Cutting a C₁₄H₁₄ anion with one hexagon into fragments: lower bounds in the Hubbard model

The neutral parent is C₁₄H₁₄, with the SMILES [CH2]C(C=C)=Cc1cccc([CH2])c1C=C. Its 14 carbons, numbered in that order, have one π orbital each, and the 14 bonds are 1–2–3–4, 5–6–…–11, 12–13–14, 2–5, 6–12 and 10–12. The Hamiltonian is H = −t Σ hᵢⱼ + U Σ nᵢ↑nᵢ↓, where hᵢⱼ = Σσ (c†ᵢσ cⱼσ + h.c.) hops along a bond. Here t = 1 and U = 6, so energies are in units of t.

We bound E₀, the lowest energy of this finite lattice model with 15 π electrons, using interacting pieces of at most six atoms.

Bounds are rounded outwards (lower ones down, upper ones up, after a tiny safety margin that can shift even round values). Gaps and percentages come from the printed numbers.

From above, the best determinant found gives 0.514 and a matrix-product state of bond dimension 200 gives E₀ ≤ −1.325, with a hopping energy of −11.4. For a lower bound, put xᵢ = nᵢ − 1 and qᵢ = xᵢ²/2. Since Σxᵢ = 1, the on-site terms equal 6Σqᵢ + 3, and any multiple μ(Σxᵢ − 1) can be subtracted. If H is cut into pieces, E₀ is at least the sum of their lowest eigenvalues, each taken over all electron numbers N and spins S (Anderson's bound).

Start with the bonds. Each term is shared equally among those of the 14 pieces that contain it. Here μ = 3, which leaves a constant of 6. Like pieces share a row.

piece | how many | N, S | energy ≥
−h₁₂ + 6q₁ + 2q₂ − 3x₁ − x₂ | 2 | 3, 1/2 | −1.001
−h₂₃ + 2q₂ + 3q₃ − x₂ − (3/2)x₃ | 6 | 2, 0 | −1.125
−h₃₄ + 3q₃ + 6q₄ − (3/2)x₃ − 3x₄ | 2 | 3, 1/2 | −1.001
−h₆,₁₂ + 2(q₆ + q₁₂) − (x₆ + x₁₂) | 2 | 2, 0 | −1.237
−h₇₈ + 3(q₇ + q₈) − (3/2)(x₇ + x₈) | 2 | 2, 0 or 3, 1/2 | −1.001

So E₀ ≥ 6 − 2×1.001 − 6×1.125 − 2×1.001 − 2×1.237 − 2×1.001 = −9.230. The pieces' ground states disagree: ⟨q₂⟩ is 0.122 in {2, 3} but 0.250 in {1, 2} (the trial state has 0.105). Moving a little of a term to the piece where it contributes the higher energy raises the sum.

The next table tunes the shares, then adds a free-electron piece that spans the whole graph (its minimum is −Σ|one-electron levels|), and then lets overlapping pieces trade terms Sᵢ·Sⱼ, xᵢxⱼ and longer hops that cancel in the sum. Each entry has its own tuned μ. A piece that lies inside a larger one is dropped. A linking piece is a bond that those rings miss, with its neighbours if that makes at most six.

pieces | how many | atoms in each | equal | tuned | free piece | trades | gap/hopping energy | seconds
bonds | 14 | 2 | −8.96 | −8.84 | −6.71 | −6.71 | 47% | 3.1
stars (an atom and its neighbours) | 10 | 3–4 | −3.63 | −2.67 | −2.67 | −2.65 | 12% | 5.4
connected triples | 18 | 3 | −4.72 | −3.88 | −3.87 | −3.76 | 21% | 7.1
hexagons with linking pieces | 6 | 4–6 | −2.99 | −2.13 | −2.13 | −1.97 | 5.7% | 16
connected sets of four | 26 | 4 | −4.41 | −2.55 | −2.55 | −2.40 | 9.4% | 28
bonds with all their neighbours | 10 | 4–6 | −3.38 | −2.17 | −2.17 | −2.06 | 6.4% | 29

For the hexagons with linking pieces, the three steps remove 52%, 0% and 10% of the equal shares' gap.

Here is a whole certificate on the hexagons with linking pieces, with the shares from the column “tuned” rounded. Here μ = 1.8, which leaves a constant of 4.8. One piece is left with no terms. A piece's slack is its mean in the trial state less its bound.

piece | copies | N, S | energy ≥ | slack
−(h₁₂ + h₂₃ + h₃₄) − 0.7h₂₅ + 6(q₁ + q₃ + q₄) + 5.4q₂ + 2q₅ − 1.8(x₁ + x₃ + x₄) − 1.6x₂ − 0.6x₅ | 1 | 6, 0 | −1.704 | 0.065
−0.3h₂₅ − h₅₆ − 0.6h₆₇ − 0.5h₆,₁₂ + 0.6q₂ + 4q₅ + 4.5q₆ + 1.3q₇ + 0.7q₁₂ − 0.2(x₂ + x₁₂) − 1.2x₅ − 1.3x₆ − 0.4x₇ | 1 | 6, 0 | −1.316 | 0.244
−0.4(h₆₇ + h₉,₁₀) − 0.2(h₆,₁₂ + h₁₀,₁₂) − (h₇₈ + h₈₉) + 1.1q₆ + 4.7(q₇ + q₉) + 6q₈ + 1.2q₁₀ + q₁₂ − 0.4(x₆ + x₁₀) − 1.4x₇ − 1.8x₈ − 1.3x₉ − 0.3x₁₂ | 1 | 7, 1/2 | −1.535 | 0.182
−0.3(h₆,₁₂ + h₁₀,₁₂) − (h₁₂,₁₃ + h₁₃,₁₄) + 0.4q₆ + 0.5q₁₀ + 3.5q₁₂ + 6(q₁₃ + q₁₄) − 0.1(x₆ + x₁₀) − x₁₂ − 1.8(x₁₃ + x₁₄) | 1 | 5, 1/2 | −1.312 | 0.170
−0.6h₉,₁₀ − h₁₀,₁₁ − 0.5h₁₀,₁₂ + 1.3q₉ + 4.3q₁₀ + 6q₁₁ + 0.8q₁₂ − 0.5x₉ − 1.3x₁₀ − 1.8x₁₁ − 0.3x₁₂ | 1 | 5, 1/2 | −1.115 | 0.195

So E₀ ≥ 4.8 − 1.704 − 1.316 − 1.535 − 1.312 − 1.115 = −2.182. The slacks add up to 0.856, which is this certificate's gap up to rounding, and 29% of that lies in the piece on {2, 5, 6, 7, 12}. The best entry in the table of all the cuts gives −1.97 ≤ E₀ ≤ −1.325.